Bose–Hubbard model on the checkerboard lattice at fixed chemical potential: moment bootstrap

Each site of the infinite checkerboard lattice (a square lattice with both diagonals in every second square) holds any number of bosons, n = b†b. A site has 4 square bonds and 2 diagonal bonds.
H = −Σ_square (b_i†b_j + h.c.) − ½ Σ_diagonal (b_i†b_j + h.c.) + 2 Σ n_i(n_i − 1) − Σ n_i.
Bound e, the lowest energy per site over all particle numbers.

Bounds and proved ranges are rounded outwards (lower ends down, upper ends up). Gaps come from the rounded bounds.

For a first lower bound, dropping (b_i − b_j)†(b_i − b_j) ≥ 0 from every bond leaves 2n(n − 1) − 6n on each site. For n = 0, 1, 2, … this convex function starts 0, −6, −8, −6, 0, so e ≥ −8.

Trial states give the upper bounds −5.470 from a mean-field product with ⟨n⟩ = 1.74 and |⟨b⟩| = 1.27; −5.510 from a product of clusters of 4 sites.

The bootstrap works with the moments of a large periodic lattice's ground state, which stays a ground state when averaged over the space group, complex conjugation and the global phase. Let 1 be a neighbour of site 0 across a square bond and 2 be a neighbour across a diagonal bond, and average over the choices. Then
e = −⟨n⟩ + 2⟨b†²b²⟩ − 4⟨b₀†b₁⟩ − ⟨b₀†b₂⟩.
Minimizing this under constraints that the ground state obeys gives a lower bound. For any operators O, the matrix ⟨O†O′⟩ is positive (positivity), and ⟨[H, O]⟩ = 0 (stationarity). As no O can lower the energy, the matrix G(O, O′) = ½⟨O†[H, O′] + O′†[H, O]⟩ is positive too (stability). For example,
G(b, b) = ⟨n⟩ − 4⟨b†²b²⟩ + 4⟨b₀†b₁⟩ + ⟨b₀†b₂⟩
G(b†, b†) = −1 + 7⟨n⟩ + 4⟨b†²b²⟩ − 4⟨b₀†b₁⟩ − ⟨b₀†b₂⟩
G(n, n) = 4⟨b₀†b₁⟩ + ⟨b₀†b₂⟩
G(b², b²) = −2⟨b†²b²⟩ − 8⟨b†³b³⟩ + 8⟨b₀†²b₀b₁⟩ + 2⟨b₀†²b₀b₂⟩
G(b†b², b†b²) = −3⟨b†²b²⟩ − 11⟨b†³b³⟩ − 4⟨b†⁴b⁴⟩ + 8⟨b₀†²b₀b₁⟩ + 2⟨b₀†²b₀b₂⟩ + 4⟨b₀†³b₀²b₁⟩ + ⟨b₀†³b₀²b₂⟩
G(b†², b†²) = 4 + 56⟨n⟩ + 50⟨b†²b²⟩ + 8⟨b†³b³⟩ − 16⟨b₀†b₁⟩ − 4⟨b₀†b₂⟩ − 8⟨b₀†²b₀b₁⟩ − 2⟨b₀†²b₀b₂⟩
G(b, b†b²) = −3⟨b†²b²⟩ − 4⟨b†³b³⟩ + 4⟨b₀†²b₀b₁⟩ + ⟨b₀†²b₀b₂⟩

The first rung is positivity for the operators 1, b₀², b₀³, and b, b† and n on site 0 and its 6 neighbours. Later rungs add stationarity and stability, which grow with the moments in use, and these groups of operators with their adjoints (not counting any that the first rung has):
hops (12 operators): b_i†b_j, n_j on bonds at site 0
far (32 operators): b within two steps
cubics (62 operators): b_i, n_i b_i, n_i b_j, b_i†b_j² on the hops' bonds
pairs (25 operators): b_i², b_i b_j there
quartics (37 operators): b_i†²b_i², b_i†²b_i b_j, n_i n_j there
integers: ⟨O†(n₀ − m)(n₀ − m − 1)O′⟩ is positive, for m = 0…3 and O of degree 2 or less
Each dual certificate is checked in interval arithmetic. Its residual is controlled by a priori bounds ⟨b†ᵏbᵏ⟩ ≤ 2.5, 3.8, 6.1, 12, … for k = 1, 2, …, which follow from G(bᵏ, bᵏ) ≥ 0.

Each row keeps the earlier constraints. Where there was a choice, the first column shows the gap that each candidate would leave, and the best was taken. Gaps to −5.510 are relative to the size of the best trial state's hopping energy, which is 8.09.
gap if added | added | moments | largest matrix | e ≥ | gap | seconds (other candidates excluded)
– | first rung | 15 | 8 | −8.001 | 31% | 0.02
– | stationarity and stability | 28 | 8 | −8.001 | 31% | 0.03
hops 5.2%, far 31%, cubics 6.5%, pairs 31%, quartics 23%, integers 31% | hops | 165 | 20 | −5.930 | 5.2% | 0.1
far 5.1%, cubics 3.5%, pairs 3.9%, quartics 3.2%, integers 5.2% | quartics | 434 | 57 | −5.765 | 3.2% | 0.7
far 3.1%, cubics 2.9%, pairs 3.2%, integers 3.1% | cubics | 1124 | 57 | −5.743 | 2.9% | 4
far 2.0%, pairs 2.9%, integers 2.9% | far | 1562 | 57 | −5.672 | 2.0% | 9
pairs 2.0%, integers 2.0% | pairs | 1562 | 57 | −5.671 | 2.0% | 11
– | integers | 1562 | 57 | −5.671 | 2.0% | 11
The last rung has 159 stationarity equations. Its gap is 4.0% without stability, 3.5%* without quartics, 3.1% without cubics, 2.9% without far, 2.8% without hops and still 2.0% without any one of stationarity, pairs or integers. An asterisk means that the solver stalled short of the optimum, and the entry is the best that was certified with those constraints or some of them.

Some optimal moments of the first and last rungs follow. They are uncertified, and quantities at an optimum use their unrounded values. Extremizing a moment on the last rung, with the energy held below the best trial state's, proves a range for it. A dash marks a first-rung moment that isn't in e, or a range that wasn't calculated.
moment | first rung | last rung | proved range
⟨n⟩ | 2.00 | 1.77 | 1.68 to 1.83
⟨b†²b²⟩ | 2.00 | 2.18 | 1.97 to 2.34
⟨b₀†b₁⟩ | 2.00 | 1.66 | 1.55 to 1.71
⟨b₀†b₂⟩ | 2.000 | 1.643 | –
⟨n₀n₁⟩ | – | 2.997 | –
⟨b†³b³⟩ | – | 1.832 | –
At the last optimum, G(b, b†b²)² ≤ G(b, b) G(b†b², b†b²) reads 1.74² ≤ 1.31 × 5.66. The density is strictly between 1 and 2, which excludes a Mott insulator of integer filling. In all, −5.671 ≤ e ≤ −5.510. Fitted to the last rung's moments, the operator A ≈ b₀ + 0.34n₀b₀ − 0.32 Σ_square b_j − 0.053 Σ_diagonal b_j + 0.023n₀ Σ_square b_j − 0.009n₀ Σ_diagonal b_j − 0.041 Σ_square n_j b_j + 0.0031 Σ_diagonal n_j b_j has ⟨A†A⟩ = 0.00092 before rounding, against 1.8 for its first term alone, so its square is a nearly tight constraint.

With stationarity, stability, hops, quartics and cubics added, at other chemical potentials:
coefficient of Σ n | e ≥ | trial state's e | ⟨n⟩
1 | −2.73 | −2.54 | 1.07 to 1.32
0 | −4.11 | −3.89 | 1.35 to 1.59
−2 | −7.65 | −7.40 | 1.88 to 2.11
−3 | −9.81 | −9.54 | 2.15 to 2.37